Extended Bose–Hubbard model on the chain of fused hexagons at filling 1/3

Each site of the infinite chain of fused hexagons (two legs ABAB…, with rungs between the A sites) holds any number of bosons, n = b†b. An A site (1/2 of all) has 2 leg bonds and 1 rung bond, and a B site has 2 leg bonds.
H = −Σ_leg K_ij − Σ_rung K_ij + Σ_leg n_i n_j + Σ_rung n_i n_j + Σ u_i, with K_ij = b_i†b_j + h.c. and u = (5/2)n(n − 1).
Bound e, the lowest energy per site at mean density ⟨n⟩ = 1/3.

Bounds and percentage ranges are rounded outwards (lower ends down, upper ends up). Gaps and other percentages come from the printed numbers.

Anderson's bound writes H as a sum of overlapping cluster Hamiltonians h, each at least its lowest level. A chemical potential handles the density: replacing u by v = u + 2.45n shifts e by 49/60. Each h conserves N = Σ n, so small N can be diagonalized (levels at or near the minimum are rounded down, to certified floors). For the tail of large N, h is bounded by a sum of one-site floors, since ±K_ij ≤ n_i + n_j, and n_i n_j ≥ 0.
A leg bond, from A to B, has h = −K₁₂ + n₁n₂ + (1/3)v₁ + ½v₂. On |0, 2⟩, |1, 1⟩, |2, 0⟩ it is [4.95, −√2, 0; −√2, 73/24, −√2; 0, −√2, 3.3]. For N = 0…2 the lowest levels are 0, 0.0002, 1.415. For whole n the floor is (5/6)n² − (61/60)n ≥ 0.3n − 29/60 on A and 1.25n² − 1.025n ≥ 0.3n − 0.075 on B, so h ≥ 0.3N − 67/120, which is at least 0.0416 from N = 2 on.
A rung bond has h = −K₁₂ + n₁n₂ + (1/3)(v₁ + v₂). On |1, 1⟩, |2, 0⟩ (symmetrized) it is [79/30, −2; −2, 3.3]. For N = 0…2 the lowest levels are 0, −0.1834, 0.939. For whole n the floor is (5/6)n² − (61/60)n ≥ n − 71/60 on each end, so h ≥ N − 71/30, which is at least 0.6333 from N = 3 on.
So e ≥ −49/60 + 0 + 1/4 × (−0.1834) ≥ −0.863.

For the star of bonds around an A site, let h be 0.69u + 1.18n at the centre, plus the mean of u + 1.16n − 2K + 2n n_centre over its 2 leg neighbours, plus 0.31u − 0.02n − 0.5K + 0.5n n_centre for its rung neighbour. For N = 0…5 the lowest levels are 0, −0.7184, −0.7192, −0.157, 1.206, 3.241. For whole n the floor is 1.725n² − 3.045n ≥ 2n − 3.32 on the centre, 1.25n² − 1.67n ≥ 2n − 2.42 on each of 2 tips and 0.775n² − 1.295n ≥ 2n − 3.49 on one tip, so h ≥ 2N − 11.65, which is at least 0.35 from N = 6 on. The stars add up to H with u replaced by u + 1.16n, so e ≥ −29/75 + 1/2 × (−0.7192) ≥ −0.747.

Trial states bound e from above. The best Gutzwiller product of one-site states that was found has probabilities P(0), P(1), … ≈ 0.650, 0.329, 0.021, <0.001, … with |⟨b⟩| = 0.58 on A, and 0.715, 0.274, 0.011, <0.001, … with |⟨b⟩| = 0.52 on B. From its unrounded amplitudes, on-site energy 0.081, neighbours' interaction 0.1441 and hopping −0.7776 give e ≤ −0.552. Products of clusters of 2 sites, holding 1/2 of the leg bonds, give −0.581. Matrix-product states of bond dimension 2, 4, 8 and 12 give −0.618, −0.650, −0.654 and −0.655.

In the table, a cluster's bonds first have equal weights within a class, each with its share of its ends. Then each u, n, K_ij and n_i n_j gets its own weight. The chemical potential is optimized for every entry. Sectors up to the listed N (lower for a row's smaller clusters) are certified one by one, on symmetric states, which hold the lowest level by Perron–Frobenius. A double star is a bond and every bond that touches it. A ball of radius 2 has the sites within two steps of one, and their bonds. Gaps from the reweighted bounds to −0.655 are relative to T = 0.774, the size of the hopping energy in the matrix-product state.
clusters | sites | N ≤ | states in the largest sector | e ≥ (equal) | e ≥ (reweighted) | gap | seconds
bonds | 2, 2 | 24 | 25 | −0.863 | −0.854 | 26% | 0.2
stars | 4, 3 | 6 | 50 | −0.787 | −0.747 | 12% | 0.2
double stars | 5, 6 | 11 | 756 | −0.731 | −0.712 | 7.4% | 1
hexagons | 6 | 9 | 518 | −0.736 | −0.736 | 10% | 0.2
balls of radius 2 | 8, 7 | 14 | 35838 | −0.727 | −0.686 | 4.0% | 22

Once averaged over the lattice's symmetries, a state has the same ⟨n⟩, ⟨u⟩ and ⟨K⟩ throughout each class, and reweighting exploits that. The optimum of the equally weighted balls of radius 2 has these uncertified averages (leaving out a cluster whose bonds' best weights are nearly 0, where any missing share lies):
part | averages | its best share of the class's u or K
α: 1 A site of degree 3 | ⟨n⟩ = 0.29, ⟨u⟩ = 0.051 | 0.57
β: 2 B sites of degree 2 | ⟨n⟩ = 0.35, ⟨u⟩ = 0.018 | 0.86
γ: 1 A site of degree 3 | ⟨n⟩ = 0.42, ⟨u⟩ = 0.036 | 0.32
δ: 2 A sites of degree 1 | ⟨n⟩ = 0.51, ⟨u⟩ = 0.017 | 0.10
ε: 2 B sites of degree 1 | ⟨n⟩ = 0.28, ⟨u⟩ = 0.008 | 0.13
2 leg bonds α–β | ⟨K⟩ = 0.53 | 0.57
1 rung bond α–γ | ⟨K⟩ = 0.52 | 0.99
2 leg bonds β–δ | ⟨K⟩ = 0.84 | 0.28
2 leg bonds γ–ε | ⟨K⟩ = 0.68 | 0.14
After reweighting, ⟨u⟩ = 0.055 to 0.057 on A sites, ⟨u⟩ = 0.021 to 0.022 on B sites, ⟨K⟩ = 0.62 on leg bonds and ⟨K⟩ = 0.69 on rung bonds. Leaving the weights of n, of u or of the bonds unoptimized gives −0.693, −0.693 or −0.709. With all weights free, also making equivalent sites agree on every P(n) up to n = 4 adds nothing visible. Thus −0.686 ≤ e ≤ −0.655, and the Gutzwiller bound is too high by 13% to 18% of T.

With the hopping scaled by s, using reweighted double stars:
s | e ≥ | Gutzwiller e ≤ | its largest |⟨b⟩|
1/4 | −0.143 | −0.032 | 0.53
1/2 | −0.321 | −0.179 | 0.53
3/4 | −0.513 (limited by the tail) | −0.361 | 0.57
5/4 | −0.915 | −0.749 | 0.60
3/2 | −1.121 | −0.949 | 0.60
2 | −1.536 | −1.358 | 0.61
As e is concave in s, the true hopping energy at s = 1 is at least (−1.536 + 0.655)/1 = −0.881 and at most (−0.655 + 0.143)/0.75 < −0.682.